From density inequalities to an energy bound: Am⁷²⁺

Am⁷²⁺ (vanadium-like americium) has 23 electrons and a fixed nucleus, with H = Σᵢ(−½∇ᵢ² − 95/rᵢ) + W (continuum, nonrelativistic, atomic units), where W sums 1/rᵢⱼ over 253 pairs. A state with density ρ has kinetic energy T ≥ K∫ρ^(5/3) with K = 2.235 (Lieb–Thirring, with Frank, Hundertmark, Jex and Nam's constant), and ⟨W⟩ ≥ D(ρ) − C∫ρ^(4/3) with C = 1.68 (Lieb–Oxford), where D is the Hartree energy. Use them to bound Am⁷²⁺'s lowest energy E.

Bounds are rounded outwards (lower ones down, upper ones up). Gaps and percentages come from the printed numbers.

The Hartree–Fock determinant [Ar] 3d⁵ ⁶S gives E ≤ −22127. It has T = 22128 against K∫ρ^(5/3) = 16120, and a repulsion 252 below its Hartree energy against the allowance C∫ρ^(4/3) = 536 (ρ spherically averaged). So Lieb–Thirring gives away 6008, or 27% of T, and Lieb–Oxford 284.

Without W, Lieb–Thirring gives E ≥ −1.471 × 95² × 23^(1/3) ≥ −37755, where the exact shells give −95²(2/2 + 8/8 + 13/18) ≥ −24569. To keep W, use D(ρ) ≥ ∫Vρ − D(σ), which drops D(ρ − σ) ≥ 0. Here σ is a sum of Gaussians of charges q and radii a, with the potential V = Σq erf(r/a)/r. Then E ≥ 23μ − D(σ) + ∫min[Kρ^(5/3) − Cρ^(4/3) − (95/r − V + μ)ρ], minimized over ρ at each point. With (q, a) = (0.22, 0.0021), (1.4, 0.0099), (5.5, 0.031), (15.9, 0.082) and μ = −360, E ≥ −34808. That is still 10239 below the bare shells.

Instead, apply Lieb–Thirring only to a share ε of T, just to tame the concave term, and keep the rest exact. As f(ρ) = εKρ^(5/3) − Cρ^(4/3) ≥ −C²ρ/(4εK), that costs about εT + 23C²/(4εK) = 22128ε + 7.26/ε, which suggests ε ≈ 0.018. The full bound is best at ε = 0.018, which leaves 23 electrons in h = −0.491∇² − 95/r + V − C²/(0.072K), a shift of about 17.5. Then (q, a) = (1.2, 0.0093), (6.4, 0.038), (15.5, 0.12) gives D(σ) ≤ 2575.7 (the unrounded sum of self-energies near 61.8, 430, 799 and cross terms near 222, 174, 889) and, per electron, the lower bounds 1s² −4205.6, 2s² −904.3, 2p⁶ −882.8, 3s² −366.6, 3p⁶ −357.5, 3d⁵ −342.3, so E ≥ −20106.3 − 2575.7 ≥ −22682.

A better line under f is a tangent to its convex envelope g, taken at the local value of σ: f(ρ) ≥ g(σ) + g′(σ)(ρ − σ). For ε = 0.024, g = f above ρ = (C/(2εK))³ = 3840, where the determinant has about 7.1 electrons. Now h = −0.488∇² − 95/r + V + g′(σ), with (q, a) = (0.18, 0.0049), (1.2, 0.011), (6.4, 0.039), (15.4, 0.12). The tables give its terms at a few radii (adding V's parts as rounded), and then its filled levels beside the unscreened ones.

r | σ | V | g′(σ)
0.01 | 94900 | 18 + 96 + 181 + 144 = 439 | 83.8
0.02 | 22400 | 9 + 59 + 170 + 143 = 381 | 7.90
0.05 | 5090 | 4 + 24 + 119 + 137 = 284 | −12.1
0.1 | 826 | 2 + 12 + 64 + 117 = 195 | −13.2
0.2 | 99.5 | 0.9 + 6.0 + 32.0 + 75.6 = 114.5 | −13.2

subshell | electrons | −95²/(1.952n²) | determinant's orbital energy | level ≥
1s | 2 | −4623 | −4173 | −4144.4
2s | 2 | −1156 | −894 | −896.7
2p | 6 | −1156 | −873 | −878.1
3s | 2 | −514 | −354 | −362.0
3p | 6 | −514 | −345 | −353.6
3d | 5 | −514 | −331 | −339.2

With D(σ) ≤ 2610.0 (the unrounded sum of self-energies near 2.64, 52.2, 419, 788 and cross terms near 20.2, 33.1, 26.0, 214, 173, 881) and ∫[σg′(σ) − g(σ)] ≤ 112.1, E ≥ −19892.4 − 2610.0 − 112.1 ≥ −22615. Other shares, with σ refitted, give:

ε | constant shift: E ≥ | tangent: E ≥ | gain
0.006 | −23219 | −23219 | none
0.01 | −22824 | −22817 | 7
0.05 | −23174 | −22730 | 444
0.1 | −24381 | −23048 | 1333

Evaluating each step in the determinant splits the gap (uncertified):

step | constant, ε = 0.018 | tangent, ε = 0.024
Lieb–Oxford | 284.0 | 284.0
Lieb–Thirring on εT | 108.1 | 144.2
replacing f by a line | 157.7 | 55.2
D(ρ − σ) | 0.3 | 0.3
the rest (orbital relaxation, mesh and rounding) | 4.9 | 4.3

The pointwise, constant and tangent bounds miss the determinant by 57%, 2.5% and 2.2% of its energy. In the last, Lieb–Oxford causes 58% of the gap. The bound −22615 closes 80% of the bare shells' gap. Onsager's smearing, which needs no share of T, gives the best bound, E ≥ −22353. The pointwise, constant and tangent bounds took 0.4, 0.7 and 4 seconds, but the constant one started from the σ of Onsager's bound, which took 2.